Weighted clusters for the spin-1 Heisenberg model on a four-coordinated tetragonal net, J = (1, 0.2)

Spins 1 sit on an infinite four-coordinated tetragonal net. Its 3D cell has eight sites (A1 to A8), and A5(0,−2,−1) is A5 shifted by (0,−2,−1) cells. Each cell's 16 bonds form two symmetry classes:
class 1, J₁ = 1: A1–A2, A1–A5(0,−2,−1), A2–A8(1,−1,1), A3–A4, A3–A6(−1,−1,−1), A4–A7(0,0,1), A5–A8, A6–A7 (making chains)
class 2, J₂ = 0.2: A1–A3, A1–A3(0,−1,0), A2–A6, A2–A6(1,0,0), A4–A5, A4–A5(−1,0,0), A7–A8(−1,0,0), A7–A8(−1,−1,0) (making chains)
H = Σ J Sᵢ·Sⱼ counts each bond once, with ħ = 1. Bound the ground-state energy per site, e.

Bounds are rounded outwards (lower ones down, upper ones up), and a tiny safety margin can shift even round values. Unless stated otherwise, gaps and percentages come from the printed numbers.

Let c₁, c₂ be the means of ⟨S·S⟩ over each class. Then e = c₁ + 0.2 c₂. Adding angular momenta shows 2c₁ ≥ −3 on a two-arm star (A1, A2, A5(0,−2,−1)) and 2c₁ + c₂ ≥ −4 on a three-arm star (A1, A2, A3, A5(0,−2,−1)). Multiplying by 0.3 and 0.2 and summing gives e ≥ −1.7000.

Any state bounds e from above. These repeat a unit along the given cell vectors, perhaps with commuting or disjoint gates on top, so that interval arithmetic can evaluate them on the infinite lattice.
optimized unit | repeated by | e ≤
eight unentangled spins | (1,0,0) (0,1,0) (0,0,1) | −1.2 + 10⁻⁶
eight spins with 16 commuting gates exp(−iθSᶻSᶻ), one a bond, in local axes | (1,0,0) (0,1,0) (0,0,1) | −1.4412
two 8-site clusters | (1,0,0) (0,1,1) (0,1,−1) | −1.4414
one 10-site and two 7-site clusters joined by four 3-site gates | (1,1,3) (1,0,0) (0,1,0) | −1.4792

For Anderson's cluster bound, spread one cell's total couplings, 8 for c₁ and 1.6 for c₂, over the matching terms in a cluster, to make an operator W. Averaged over its symmetry copies, ⟨W⟩ = 8e in the ground state, so e ≥ λ/8 for its lowest eigenvalue λ. The weights can be tuned, and other terms added with weights that cancel over equivalent places, since neither changes that average. These are five of 35 clusters tried with tuned weights, each the best trade-off of bound and simplicity in its size range, except IV, picked as a weaker contrast:
I, A1 with its four neighbours: A1, A3, A3(0,−1,0), A2, A5(0,−2,−1)
II, a class-1 bond with four of its six neighbours: A1, A2, A3, A6, A5(0,−2,−1), A8(1,−1,1)
III, a class-1 bond with its six neighbours: A1, A2, A3, A6, A3(0,−1,0), A6(1,0,0), A5(0,−2,−1), A8(1,−1,1)
IV, an octagon: A1, A2, A6(1,0,0), A7(1,0,0), A8, A5, A4, A3
V, a class-1 bond with its six neighbours and two further sites: A1, A2, A3, A6, A3(0,−1,0), A6(1,0,0), A5(0,−2,−1), A8(1,−1,1), A4(0,−1,0), A7(1,0,0)

The table has certified lower bounds on e, with the number of free weights in brackets. The gap is from a row's best bound to the best trial state's energy, relative to that energy's magnitude, 1.4792.
cluster | sites | bonds by class | equal weights | tuned weights | added pair terms | added four-site terms | gap | seconds
I | 5 | 2+2 | −1.6321 | none free | none free | none free | 10% | <0.1
II | 6 | 3+2 | −1.6736 | −1.6390 (1) | −1.6390 (2) | none free | 11% | 0.2
III | 8 | 3+4 | −1.6463 | −1.6119 (2) | −1.5998 (8) | −1.5998 (14) | 8.2% | 2
IV | 8 | 4+4 | −2.0288 | none free | none free | none free | 37% | 0.2
V | 10 | 5+4 | −1.8022 | −1.6066 (3) | −1.5901 (14) | not run | 7.5% | 33
On V, tuned weights close 61% of the gap from −1.8022 and added pair terms 5.1%. The 5 sites of I beat the 8 of IV by 0.3967.

Number the sites of III from 1 to 8. Each row's terms share its weight evenly.
for | terms | equal weight | mean in a ground state of that W | tuned weight
c₁ | 1–2 | 8/3 | −1.166 | 3.9
c₁ | 1–7, 2–8 | 16/3 | −1.647 | 4.1
c₂ | 1–3, 2–4 | 0.8 | −0.799 | 0.8
c₂ | 1–5, 2–6 | 0.8 | −0.799 | 0.8
Equal weights let c₁ be −1.647 on 1–7 but −1.166 on the equivalent 1–2. Tuning gives these two terms the weights 2.1 and 3.9, and both means become −1.443 in a mixture of the tuned W's lowest states. For total Sᶻ = 0, 1, 2, 3, 4, W's lowest levels are −12.8955, −12.8459, −12.7417, −12.5693, −12.2931, and no other sector goes below the least of them. With these rounded weights, interval Cholesky factorization proves W ≥ −12.8955, so e ≥ −1.6120. The table's −1.6119 comes from a separate certificate, with the weights tuned to seven decimals.

That optimum still tells apart operators that the lattice makes equivalent. Added terms equalize the sets (a) and (b) in turn, each the best of up to four tried, using two of the six further free weights.
set | added terms | mean just before its turn | weight
(a) | S·S on 1–6, 2–5 | 0.800 | −0.8
(a) | S·S on 3–7, 4–8 | 0.886 | 0.8
(b) | S·S on 1–4, 2–3 | 0.771 | −0.8
(b) | S·S on 5–7, 6–8 | 0.880 | 0.8
The four earlier weights are now 4, 4, 0.8, 0.8. With this rounding, W ≥ −12.7998, so e ≥ −1.6000, a gain of 0.012. With unrounded weights, the two steps bring 42% and 58% of the gain. The table's −1.5998 comes from a separate certificate, with all eight free weights tuned to seven decimals.

The best lower bound is the table's entry for V with added pair terms, whose certificate isn't printed. So −1.5901 ≤ e ≤ −1.4792, which is 0.2792 to 0.3901 below the unentangled state's −1.2. Quantum Monte Carlo on 1152 sites at temperature 1/20 gives an uncertified −1.4926 ± 0.0003, 88% of the way from the lower bound to the upper.
uncertified mean | optimum of cluster V | best trial state | difference × coefficient in e
c₁ | −1.4363 | −1.3453 | 0.0910
c₂ | −0.7687 | −0.6698 | 0.0198
The last column adds up to 0.1108, which differs from cluster V's gap of 0.1109 owing to rounding.

Retuning cluster III, without added terms, at other values of J₂ gives these bounds, beside its uncertified means:
J₂ | e ≥ | c₁ | c₂
−0.4 | −1.7708 | −1.42 | 0.88
−0.2 | −1.6046 | −1.45 | 0.76
0 | −1.5001 | −1.50 | 0.00
0.4 | −1.8024 | −1.39 | −1.04
0.6 | −2.0204 | −1.34 | −1.14
1 | −2.5001 | −1.25 | −1.25
Used as a trial state at another J₂, the original ground state has energy e + (c₂)(J₂ − 0.2), which can't be below that row's bound. Since e ≤ −1.4792, J₂ = 1 gives c₂ ≥ (−2.5001 + 1.4792)/0.8 ≥ −1.277 and J₂ = 0 gives c₂ ≤ (−1.5001 + 1.4792)/(−0.2) ≤ 0.105.